Order of two Bloch levels at k = (1/2, 1/2, 0) in a body-centred tetragonal lattice with space group I422

A particle in the infinite continuum has H = −∇² + V, with

V = −0.3 C₁ + 0.4 C₂ + 0.3 C₃
C₁ = cos x cos z + cos y cos z
C₂ = cos 2z
C₃ = sin 2x sin y sin z − sin x sin 2y sin z

The coordinates are the phases bᵢ·r of the conventional cell's reciprocal basis, so ∇² = ∂x² + ∂y² + 1.5∂z², with energies in units of ħ²b₁²/2m. Reciprocal vectors G = (h, j, l) have integer entries with h + j + l even, and |G|² = h² + j² + 1.5l².

At Bloch vector k = (1/2, 1/2, 0), sector A is odd under (x, y, z) → (−x, −y, z) and (−y, −x, −z). Sector B is even under (−x, −y, z) and (−y, −x, −z). Bound their lowest levels, E_A and E_B, and Δ = E_B − E_A.

Bounds are rounded outwards (lower ones down, upper ones up). Percentages and bounds on Δ come from the printed numbers.

Term by term V ≥ −(0.3×2 + 0.4×1 + 0.3×2) = −1.6, and subdividing the cell proves V ≥ v = −0.862.

Sector A has symmetrized waves of kinetic energy 0.5, 2, 2.5, …, of which 13 are needed.

function | kinetic energy t | mean square
f₁ = sin(x/2 + y/2) | 0.5 | 1/2
f₂ = sin(3x/2 + y/2) sin z − sin(x/2 + 3y/2) sin z | 4 | 1/2
f₃ = sin(3x/2 + y/2) cos z + sin(x/2 + 3y/2) cos z | 4 | 1/2
f₄ = sin(3x/2 − 3y/2) sin z | 6 | 1/4
f₅ = sin(x/2 + y/2) cos 2z | 6.5 | 1/4
f₆ = sin(5x/2 − y/2) sin z + sin(x/2 − 5y/2) sin z | 8 | 1/2
f₇ = sin(5x/2 + 3y/2) sin z − sin(3x/2 + 5y/2) sin z | 10 | 1/2
f₈ = sin(3x/2 + y/2) sin 3z − sin(x/2 + 3y/2) sin 3z | 16 | 1/2
f₉ = sin(3x/2 + y/2) cos 3z + sin(x/2 + 3y/2) cos 3z | 16 | 1/2
f₁₀ = sin(3x/2 − 3y/2) sin 3z | 18 | 1/4
f₁₁ = sin(5x/2 − y/2) sin 3z + sin(x/2 − 5y/2) sin 3z | 20 | 1/2
f₁₂ = sin(5x/2 + 3y/2) sin 3z − sin(3x/2 + 5y/2) sin 3z | 22 | 1/2
f₁₃ = sin(x/2 + y/2) cos 4z | 24.5 | 1/4

C₁f₁ = (1/2) f₃
C₂f₁ = f₅
C₃f₁ = (1/4) f₂ − (1/2) f₄ + (1/4) f₆ − (1/4) f₇
Vf₁ = 0.075 f₂ − 0.15 f₃ − 0.15 f₄ + 0.4 f₅ + 0.075 f₆ − 0.075 f₇
C₁f₅ = (1/4) f₃ + (1/4) f₉
C₂f₅ = (1/2) f₁ + (1/2) f₁₃
C₃f₅ = −(1/8) f₂ + (1/4) f₄ − (1/8) f₆ + (1/8) f₇ + (1/8) f₈ − (1/4) f₁₀ + (1/8) f₁₁ − (1/8) f₁₂
Vf₅ = 0.2 f₁ − 0.0375 f₂ − 0.075 f₃ + 0.075 f₄ − 0.0375 f₆ + 0.0375 f₇ + 0.0375 f₈ − 0.075 f₉ − 0.075 f₁₀ + 0.0375 f₁₁ − 0.0375 f₁₂ + 0.2 f₁₃

So f₁ has energy θ = 0.5, and squared couplings (after normalization) w₂ = 0.075² = 0.005625, w₃ = 0.15² = 0.0225, w₄ = 0.15²/2 = 0.01125, w₅ = 0.4²/2 = 0.08, w₆ = 0.075² = 0.005625 and w₇ = 0.075² = 0.005625. Orthogonal to f₁ and f₅, H ≥ t + v ≥ 2 − 0.862 = 1.138. So E = 0.4724 is a lower bound if the Schur complement of H − E on f₁ and f₅ is nonnegative. Each other function lowers that by at most the product of its couplings over t + v − E, which leaves 1/2 × [[a, b], [b, c]], with
a = 0.0276 − 0.028125/2.6656 − 0.01125/4.6656 − 0.005625/6.6656 − 0.005625/8.6656 ≥ 0.01314
c = 3.0138 − (9/1280)/2.6656 − 0.0028125/4.6656 − (9/6400)/6.6656 − (9/6400)/8.6656 − (9/1280)/14.6656 − 0.0028125/16.6656 − (9/6400)/18.6656 − (9/6400)/20.6656 − 0.02/23.1656 ≥ 3.00853
|b| = |0.2 − 0.0084375/2.6656 + 0.005625/4.6656 + 0.0028125/6.6656 + 0.0028125/8.6656| ≤ 0.19879
As a > 0 and ac ≥ b², E_A ≥ 0.4724. From above, f₁ + u f₅ has energy (0.5 + 0.4 u + 3.25 u²)/(1 + 0.5 u²), and u = −0.067 gives E_A ≤ 0.4867.

Sector B starts at t = 0.5, 2, 2.5, …, of which 13 are needed.

function | t | mean square
g₁ = cos(x/2 + y/2) | 0.5 | 1/2
g₂ = cos(x/2 − y/2) cos z | 2 | 1/4
g₃ = cos(3x/2 − y/2) + cos(x/2 − 3y/2) | 2.5 | 1
g₄ = cos(3x/2 + y/2) cos z + cos(x/2 + 3y/2) cos z | 4 | 1/2
g₅ = cos(3x/2 + y/2) sin z − cos(x/2 + 3y/2) sin z | 4 | 1/2
g₆ = cos(x/2 + y/2) cos 2z | 6.5 | 1/4
g₇ = cos(5x/2 − y/2) sin z − cos(x/2 − 5y/2) sin z | 8 | 1/2
g₈ = cos(3x/2 − y/2) cos 2z + cos(x/2 − 3y/2) cos 2z | 8.5 | 1/2
g₉ = cos(3x/2 − y/2) sin 2z − cos(x/2 − 3y/2) sin 2z | 8.5 | 1/2
g₁₀ = cos(5x/2 + 3y/2) sin z − cos(3x/2 + 5y/2) sin z | 10 | 1/2
g₁₁ = cos(5x/2 + y/2) sin 2z − cos(x/2 + 5y/2) sin 2z | 12.5 | 1/2
g₁₂ = cos(x/2 − y/2) cos 3z | 14 | 1/4
g₁₃ = cos(5x/2 − 3y/2) sin 2z − cos(3x/2 − 5y/2) sin 2z | 14.5 | 1/2

C₁g₁ = g₂ + (1/2) g₄
C₂g₁ = g₆
C₃g₁ = −(1/4) g₅ + (1/4) g₇ − (1/4) g₁₀
Vg₁ = −0.3 g₂ − 0.15 g₄ − 0.075 g₅ + 0.4 g₆ + 0.075 g₇ − 0.075 g₁₀
C₁g₂ = (1/2) g₁ + (1/4) g₃ + (1/2) g₆ + (1/4) g₈
C₂g₂ = (1/2) g₂ + (1/2) g₁₂
C₃g₂ = (1/8) g₉ − (1/8) g₁₁ + (1/8) g₁₃
Vg₂ = −0.15 g₁ + 0.2 g₂ − 0.075 g₃ − 0.15 g₆ − 0.075 g₈ + 0.0375 g₉ − 0.0375 g₁₁ + 0.2 g₁₂ + 0.0375 g₁₃

Here θ = 0.5, and w₂ = 0.3²/2 = 0.045, w₄ = 0.15² = 0.0225, w₅ = 0.075² = 0.005625, w₆ = 0.4²/2 = 0.08, w₇ = 0.075² = 0.005625 and w₁₀ = 0.075² = 0.005625. Keeping g₁ and g₂, with E = 0.4484 below 2.5 − 0.862:
a = 0.0516 − 0.028125/2.6896 − 0.08/5.1896 − 0.005625/6.6896 − 0.005625/8.6896 ≥ 0.02423
c = 0.8758 − 0.01125/1.1896 − 0.01125/5.1896 − (9/1280)/7.1896 − (9/6400)/11.1896 − 0.02/12.6896 − (9/6400)/13.1896 ≥ 0.86138
|b| = |−0.15 + 0.03/5.1896| ≤ 0.14422
As a > 0 and ac ≥ b², E_B ≥ 0.4484. From above, g₁ + u g₂ has energy (0.5 − 0.3 u + 1.1 u²)/(1 + 0.5 u²), and u = 0.17 gives E_B ≤ 0.4740.

So far −0.0383 ≤ Δ ≤ 0.0016, which leaves the order open. Now let P project on a sector's n functions of least kinetic energy, listed above or not. Ritz's upper bound ignores the rest. Schur's lower bound keeps the couplings to them, but lowers V to −0.862 among them. Aronszajn's lowers W = V + 0.862 ≥ 0 to WP(PWP)⁻¹PW, and also bounds the second level, which Temple's inequality needs.

sector | n | Ritz (upper) | Schur | Aronszajn | Temple | (upper − best lower)/splitting | time
A | 1 | 0.500 | 0.470 | 0.471 | 0.295 | 131% | 4 ms
A | 3 | 0.500 | 0.470 | 0.471 | 0.397 | 131% | 4 ms
A | 7 | 0.491 | 0.473 | 0.473 | 0.419 | 82% | 3 ms
A | 16 | 0.475533 | 0.475499 | 0.475499 | 0.475146 | 0.15% | 3 ms
A | 37 | 0.4755074 | 0.4755011 | 0.4755011 | 0.4754032 | 0.029% | 5 ms
A | 85 | 0.47550136 | 0.47550135 | 0.47550135 | 0.47550127 | 4.5×10⁻⁵% | 18 ms
B | 1 | 0.500 | 0.411 | 0.418 | 0.278 | 372% | 4 ms
B | 3 | 0.474 | 0.448 | 0.449 | 0.408 | 113% | 4 ms
B | 7 | 0.467 | 0.451 | 0.451 | 0.419 | 73% | 5 ms
B | 16 | 0.453541 | 0.453441 | 0.453442 | 0.452764 | 0.45% | 5 ms
B | 37 | 0.4534531 | 0.4534477 | 0.4534478 | 0.4533856 | 0.024% | 9 ms
B | 85 | 0.45344799 | 0.45344797 | 0.45344797 | 0.45344779 | 9.1×10⁻⁵% | 22 ms

Hence −0.02205339 ≤ Δ ≤ −0.02205336, and B is lower. Among all the levels at this k (uncertified), E_A is band 2 and E_B is band 1.

First-order perturbation theory gives Δ = 0, missing the splitting. Second order gives 0.5 − 0.028125/3.5 − 0.01125/5.5 − 0.08/6 − 0.005625/7.5 − 0.005625/9.5 ≈ 0.47524 for A, which is provably too low, by about 1.2% of |Δ|. For B it gives 0.5 − 0.045/1.5 − 0.028125/3.5 − 0.08/6 − 0.005625/7.5 − 0.005625/9.5 ≈ 0.44729, which is provably too low, by about 28% of |Δ|.

Against E_B ≈ 0.45345, at n = 7 the Ritz value, 0.46613, is 0.01268 too high and the Schur bound, 0.45159, is 0.00186 too low. The omitted part of the state has mean kinetic energy 6.7 and mean potential −0.08 (uncertified), where the bound assumes −0.862. Giving every omitted function the least of their kinetic energies, 6.5, makes the Schur bound 0.45083, which multiplies its error by 1.4. Using the floor −1.6 instead makes the Schur bound 0.44926, which multiplies its error by 2.3.